LiB⁷⁺ at a bond length of 1, 4fπ state: a lower bound for an excited state, by cutting at its nodes

An electron moves around two fixed nuclei on the z axis: A, of charge 5, at z = −0.5, and B, of charge 3, at z = 0.5. The boron nucleus is A, not B. The electron's distances are a from A and b from B. In atomic units, without the constant Coulomb energy between A and B,
  H = −∇²/2 + V, with V = −5/a − 3/b.
Use the prolate spheroidal coordinates λ = a + b and μ = a − b, and let p = λ² − μ², so that λ ≥ 1, −1 ≤ μ ≤ 1 and V = 4μ/p − 16λ/p. The eigenfunctions with angular momentum 1 about the axis can be taken to be (x + iy) times a function of λ times a function of μ. E is the energy of the one with no nodes in λ and two nodes in μ, named here by its united-atom limit. Numerically, E ≈ −2.07109 (computed). The task is to prove E ≥ −2.075 without a basis set.

With the factor x + iy taken out, 0.5p(H + 2.075) acts as the sum of
  L = −(λ² − 1)∂²/∂λ² − 4λ∂/∂λ + 1.0375λ² − 8λ and
  M = −(1 − μ²)∂²/∂μ² + 4μ∂/∂μ + 2μ − 1.0375μ².
Let F be L's eigenvalue with no nodes, and G be M's with two nodes. If −2.075 is replaced by a higher energy, F + G falls, because p > 0, and it vanishes at E. So the claim is that F + G ≥ 0. Numerically F ≈ −9.5261 and G ≈ 9.5510, so the two lower bounds can afford to lose 0.0249 between them.

To bound an eigenvalue with n nodes, cut the range at any n points. Vanishing there is n conditions, so by the min–max principle the eigenvalue is at least the lowest of the pieces' own lowest eigenvalues, for functions that vanish at the cuts. Nothing is lost if the cuts are at the true nodes. By Barta's inequality, a piece's lowest eigenvalue is at least the infimum of w = Lφ/φ, or Mφ/φ, for any smooth φ that is positive inside it. Take φ to be exp(−S) times a factor that vanishes at the cuts, with separate coefficients in S on each piece. Each round works on one variable, and first tries moving its cuts, if any are free to move. If there are none, or that wins back too little of the loss, it adds a term instead. The terms to try are drawn at random from a short list, with some constants sized from the computed mean of λ. They are judged by the total over the pieces, since moving the cuts can share out a gain. Optimized values are only computed. The losses come from the printed numbers, as does the final percentage, which is rounded up.

λ needs no cut.
On λ ≥ 1, with φ = exp(−αλ),
  w = −α²(λ² − 1) + (4α − 8)λ + 1.0375λ².
The best choice is α ≈ 0.545, for which inf w ≈ −11.14.

First cut μ at the nodes of the united atom's spherical harmonic, μ = −0.45 and 0.45. With only μ in S, some piece has no bound (computed), so include μ² too.
On −1 ≤ μ ≤ −0.45, with φ = (−0.45 − μ) exp(−αμ − βμ²),
  w = 2β(1 − μ²) + (2 − 4α)μ − (8β + 1.0375)μ² − 2α(1 − μ²)/(−0.45 − μ) − 4μ/(−0.45 − μ) − 4βμ(1 − μ²)/(−0.45 − μ) − (1 − μ²)(α + 2βμ)².
The best choice is α ≈ 1.19 and β ≈ 0.157, for which inf w ≈ 7.73.
On −0.45 ≤ μ ≤ 0.45, with φ = (0.45 + μ)(0.45 − μ) exp(−αμ − βμ²),
  w = 2β(1 − μ²) + (2 − 4α)μ − (8β + 1.0375)μ² − (10μ² − 2)/((0.45 + μ)(0.45 − μ)) − 4αμ(1 − μ²)/((0.45 + μ)(0.45 − μ)) − 8βμ²(1 − μ²)/((0.45 + μ)(0.45 − μ)) − (1 − μ²)(α + 2βμ)².
The best choice is α ≈ 0.061 and β ≈ −0.088, for which inf w ≈ 9.67.
On 0.45 ≤ μ ≤ 1, with φ = (μ − 0.45) exp(−αμ − βμ²),
  w = 2β(1 − μ²) + (2 − 4α)μ − (8β + 1.0375)μ² + 2α(1 − μ²)/(μ − 0.45) + 4μ/(μ − 0.45) + 4βμ(1 − μ²)/(μ − 0.45) − (1 − μ²)(α + 2βμ)².
The best choice is α ≈ −1.24 and β ≈ 0.283, for which inf w ≈ 10.93.

Round 1. The bounds lose 1.6 on F and 1.8 on G, so work on G. The lowest piece is −1 ≤ μ ≤ −0.45. A piece's level rises as it shrinks, so adjust the cuts numerically, towards equal bounds. Rounded, the new cuts are at μ = −0.5176 and 0.3854, and inf w on the pieces is 9.514, 9.516 and 9.515.

Round 2. The bounds lose 1.6 on F and 0.037 on G, so work on F. The best S is about 0.54λ, for which w is −5.6, −8.7, −11.1, 5.2 and 130.6 at λ = 1.2, 2.1, 3.9, 8.6 and 17.7. Try another term in S:
  term | inf w
  1/λ | −10.431
  1/(1 + λ) | −9.739
  λ² | not tried, as it would send w to −∞ for large λ
  λ³ | not tried, as it would send w to −∞ for large λ
  ln(5 + λ) | −10.405
Keep 1/(1 + λ), so that S = αλ + β/(1 + λ).

Round 3. The bounds lose 0.21 on F and 0.037 on G, so work on F. The best S is about 0.783λ + 5.84/(1 + λ), for which w is −9.74, −9.52, −9.73, −4.13 and 54.87 at λ = 1.2, 2.1, 3.9, 8.6 and 17.7. Try another term in S:
  term | inf w
  ln(5 + λ) | −9.5517
  ln(λ) | −9.5867
  1/(5 + λ) | −9.5441
Keep 1/(5 + λ), so that S = αλ + β/(1 + λ) + γ/(5 + λ).

Round 4. The bounds lose 0.018 on F and 0.037 on G, so work on G. An attempt to move the cuts gains little. The piece whose bound is furthest below its own computed level is 0.3854 ≤ μ ≤ 1, where the best S is about −0.931μ + 0.21μ², for which w is 14.432, 9.711, 9.516, 9.556 and 9.545 at μ = 0.42, 0.55, 0.69, 0.83 and 0.95. Try another term in S:
  term | inf w on each piece
  μ³ | 9.552, 9.519, 9.566
  μ⁶ | 9.547, 9.517, 9.558
  μ⁴ | 9.550, 9.517, 9.563
  ln(1 + μ²) | 9.555, 9.517, 9.571
  ln(2 − μ) | 9.553, 9.519, 9.561
Keep ln(1 + μ²), which has the highest total, so that S = αμ + βμ² + γ ln(1 + μ²).

Round 5. The bounds lose 0.018 on F and 0.034 on G, so work on G. The lowest piece is −0.5176 ≤ μ ≤ 0.3854. A piece's level rises as it shrinks, so adjust the cuts numerically, towards equal bounds. Rounded, the new cuts are at μ = −0.51742 and 0.38433, and inf w on the pieces is 9.5494, 9.5497 and 9.5496.

The bounds are now about −9.5441 and 9.5494, whose sum is safely positive. So it is enough to prove F ≥ −9.547 and G ≥ 9.547. On each piece, try subsets of the terms, and keep the fewest that leave room for rounding. Round their coefficients one at a time, optimizing the rest again. With these rounded coefficients, each piece's inequality is one for a polynomial on an interval, and is proved by Bernstein subdivision:
  λ ≥ 1: φ = exp(−S) with S = 0.9257λ + 3.8/(1 + λ) + 17/(5 + λ) gives w ≥ −9.547
  −1 ≤ μ ≤ −0.51742: φ = (−0.51742 − μ) exp(−S) with S = 2.2μ + 0.213μ² + 0.7 ln(1 + μ²) gives w ≥ 9.547
  −0.51742 ≤ μ ≤ 0.38433: φ = (0.51742 + μ)(0.38433 − μ) exp(−S) with S = 0.249μ − 0.055μ² gives w ≥ 9.547
  0.38433 ≤ μ ≤ 1: φ = (μ − 0.38433) exp(−S) with S = −1.362μ + 0.16μ² + 0.52 ln(1 + μ²) gives w ≥ 9.547
Hence F + G ≥ 0, and E ≥ −2.075, which is within 0.19% of the computed E.